The ground-state spin of Fe₈ as a butterfly with four outer sites

All 8 sites are Fe³⁺ (s = 5/2). H = Σ J Sᵢ·Sⱼ over 13 bonds (model values, cm⁻¹):
J = 50 on 1–5, 1–6, 2–7, 2–8
J = 40 on 1–2
J = 20 on 1–3, 1–4, 2–3, 2–4, 3–5, 3–7, 4–6, 4–8
Without diagonalizing, which total spin from 0 to 20 has the least energy E(S)? M is the total Sᶻ.

Bounds are rounded outwards (lower ones down, upper ones up). Differences and the percentage come from the printed bounds.

Lieb–Mattis fails on the loop 1–2–3–1, with its 3 antiferromagnetic bonds. A best collinear state turns 2, 5, 6 down and frustrates 1–3, 1–4, 3–7, 4–8, for an energy −2500 + 2×500 = −1500 and |M| = 5. Others tie with it at |M| = 0.

S(A) sums the spins on the sites A, and a ⊗ b → c gives the sizes of two spins and of their sum. In a coupled state Sᵢ acts as gᵢS(A) (projection theorem), with g = 1 at first. Joining A to B adds the energy K times the product S(A)·S(B), where K = Σ J gᵢgⱼ over the bonds between them:
  Align S(1,7,8) to 15/2: g = 1/3.
  Align S(2,5,6) to 15/2: g = 1/3.
  Align S(3,4) to 5: g = 1/2.
  S(1,7,8) with S(2,5,6), 15/2 ⊗ 15/2 → 2: product (6 − 63.75 − 63.75)/2 = −60.75, K = 40×(1/3)×(1/3) + 4×50×(1/3)×(1/3) = 80/3, energy −1620; g scales by 1/2 and 1/2.
  S(1,2,5,6,7,8) with S(3,4), 2 ⊗ 5 → 3: product (12 − 6 − 30)/2 = −12, K = 8×20×(1/6)×(1/2) = 40/3, energy −160.
So min E ≤ −1620 − 160 = −1780, with S = 3. A matrix-product state certifies E(0) ≤ −1861. Any sector with a lower bound above that is out.

Split H − 160M into solvable pieces, whose minima add up to a lower bound. M′ is a piece's own M:
  8 S₃·S₅ − 40M′ is least at 5/2 ⊗ 5/2 → 4: 8×1.25 − 40×4 = −150; likewise S₃·S₇, S₄·S₆ and S₄·S₈
  26 S₁·S(5,6) − 80M′ is least at 5/2 ⊗ 5 → 5/2: 26×(−15) − 80×(5/2) = −590; likewise S₂·S(7,8)
  12 S₁·S(2,5,6) is least at 5/2 ⊗ 15/2 → 5: 12×(−21.25) = −255; likewise S₂·S(1,7,8)
  4 S(1,2,3)² is least at spin 1/2: 4×0.75 = 3; likewise S(1,2,4)²
  6 S(1,3,5)² − 40M′ is least at spin 5/2: 6×8.75 − 40×(5/2) = −47.5; likewise S(1,4,6)², S(2,3,7)² and S(2,4,8)²
Bonds in several pieces get their full J: 2×12 + 2×8 = 40 on 1–2; 12 + 8 = 20 on 1–3, 3–5; 26 + 2×12 = 50 on 1–5 (and bonds equivalent by symmetry). The pieces' fields total 80 + 2×40 = 160 on 1, 2, 5, 6, 7, 8; 4×40 = 160 on 3, 4. Subtract the squares' s(s+1) terms, 840. The sum is −4×150 − 2×590 − 2×255 + 2×3 − 4×47.5 − 840 = −3314, so at M = S, E(S) ≥ −3314 + 160S. That reaches −1861 at S ≈ 9.08, and excludes S ≥ 10.

A moment bound minimizes ⟨H⟩ requiring only ⟨O†O⟩ ≥ 0 for spin polynomials O of a given degree (at degree 3, scalars and vectors on connected sites), and that S² acts as S(S+1) in the moments used. Optimality adds two facts about a sector's lowest state: ⟨[H, Sᵢ·Sⱼ×Sₖ]⟩ = 0, and ⟨[O, [H, O]]⟩ ≥ 0 for O = Σ c Sᵢ·Sⱼ. Certified bounds on E(S) (costs are for S = 0), with a dash where one wasn't run:
S | multiplets | degree 1 (10 moments, <0.1 s) ≥ | degree 2 (128, <0.1 s) ≥ | + optimality (128, <0.1 s) ≥ | + degree 3 (645, 0.8 s) ≥ | trial ≤
0 | 2666 | −2234.9 | −1876.6 | −1873.3 | −1864.5 | −1861.0
1 | 7700 | −2235.5 | −1872.9 | −1871.2 | −1862.5 | −1860.6
2 | 11,900 | −2231.4 | −1860.1 | – | – | –
3 | 14,875 | −2215.2 | −1838.4 | – | – | −1780.0
4 | 16,429 | −2188.5 | −1808.2 | – | – | –
5 | 16,576 | −2152.1 | −1768.9 | – | – | –
6 | 15,520 | −2106.3 | −1720.6 | – | – | –
7 | 13,600 | −2051.0 | −1663.5 | – | – | –
8 | 11,200 | −1985.6 | −1597.4 | – | – | –
9 | 8680 | −1908.7 | −1520.8 | – | – | –
The spins not listed are already excluded.

Degree 1 removes none; degree 2 removes S = 2 to 9; optimality removes none; degree 3 removes none. E(0) is enclosed to 3.5 cm⁻¹ (0.19% of 1861). The bounds don't decide between S = 0 and 1. The trial energy for S = 1 is 0.4 cm⁻¹ above that for 0, and E(1) is enclosed to 1.9.

Uncertified, symmetrized ⟨Sᵢ·Sⱼ⟩ at S = 0 in the last relaxation (trial state in brackets), for one bond of each symmetry class: −6.29 (−6.30) on 1–2, 0.18 (0.10) on 1–3, −6.60 (−6.64) on 1–5, −3.85 (−3.61) on 3–5.